Ground-state energy of a 2:1 mixture of parallel dipoles with Z = 1 and 3 in 2 dimensions

Classical parallel dipoles of the species P and Q, with moments Z = 1 and 3, fill a plane in the proportions 2:1. The pair energy is Z_i Z_j/r³. The dipoles are normal to the plane, and there is one per unit area on average. Bound E₀, the infimum of the energy per formula unit P₂Q over all periodic arrangements, with any cell.

Bounds are rounded outwards (lower ones down, upper ones up). Gaps and other differences come from the printed bounds.

Write 1/r³ = (2/√π) ∫ √τ exp(−τr²) dτ. Each Gaussian is nonnegative and so is its transform, so it contributes at least the larger of 0 and ½[(25/3)π/τ − 11], from the mean density and ΣZ² = 11. They cross at τ = (25/33)π. Integrating gives Onsager's smearing bound, E₀ ≥ (4π/3) × 11 × (25/33)^(3/2) ≥ 30.38.

A crystal with the energy ε per particle at density 1 has ερ^(3/2) at density ρ. Coexisting crystals at equal pressure then have the mean energy ⟨ε^(2/5)⟩^(5/2), so the table gives ε^(2/5). It has the pure crystals and the best compounds tried (overall or for this composition), whose free parameters are tuned within a range.
formula | structure type | if unmixed | change | value, at most
P | triangular | – | – | 1.8163618
Q | triangular | – | – | 4.3742072
PQ | checkerboard | 3.0952845 | −0.0082 | 3.0870723
PQ | alternating rows (b/a = 1.3) | 3.0952845 | −0.0067 | 3.0885506
PQ₂ | double rows (b/a = 4.1) | 3.5215921 | −0.0059 | 3.5156776
P₂Q | double rows (b/a = 2.43) | 2.6689769 | −0.012 | 2.6572665
P₂Q | centred honeycomb | 2.6689769 | −0.011 | 2.6577724
P₂Q | snub square | 2.6689769 | 0.054 | 2.7227094
P₄Q | squares in squares | 2.3279309 | −0.011 | 2.3173033
The lowest combination with the right composition is P₂Q, with E ≤ 34.531. Here P₂Q is c2mm with a = 1.572 and b/a = 2.429, P at (0, 0.306), Q at (0, 0).

More generally, replace each pair energy by a smooth h_ij(r) that is no larger. If the matrix of Fourier transforms ĥ_ij(k) is positive semidefinite, the sum of h over all pairs and self-pairs is a sum of squares over k, so keeping k = 0 alone gives E₀ ≥ [Σ n_i n_j ĥ_ij(0)/3 − Σ n_i h_ii(0)]/2, where n = 2, 1. A semidefinite program takes h_ij as a Gaussian-smoothed pair energy plus a polynomial in r² times a Gaussian, and interval arithmetic verifies it. Its dual is the relaxed optimum, a set of neighbour shells (uncertified, and counted only above 0.02 neighbours) that no crystal need have. The table has the nearest shell of each kind of pair. Gaps are relative to the size of the upper bound.
method | P around P | Q around P | Q around Q | lower bound | gap | seconds (per Gaussian width)
Gaussians | – | – | – | 30.38 | 12% | –
degree 3 | 2.24 at 0.94 | 3.69 at 1.15 | 0.69 at 1.42 | 34.134 | 1.1% | 0.2
degree 7 | 2.16 at 0.93 | 3.23 at 1.12 | 0.89 at 1.37 | 34.324 | 0.60% | 0.3
degree 15 | 2.18 at 0.93 | 3.19 at 1.12 | 0.88 at 1.36 | 34.335 | 0.57% | 0.6
degree 25 | 2.18 at 0.93 | 3.19 at 1.12 | 0.88 at 1.36 | 34.335 | 0.57% | 1.5
So 34.335 ≤ E₀ ≤ 34.531. For comparison, P₂Q has 2 P around P at 0.89, 2 Q around P at 1.08 and 2 Q around Q at 1.57.

Do the species mix? For one species with Z = 1 at density 1, the same method proves an energy ε of at least 4.4463725 per particle. By scaling, a fully separated state, whatever its crystals, has E ≥ 3[Σ n (Z²ε)^(2/5)/3]^(5/2) ≥ 34.912, and the pure crystals above give E ≤ 34.913. The combination above is lower, so mixing saves between 0.381 and 0.578 per formula unit.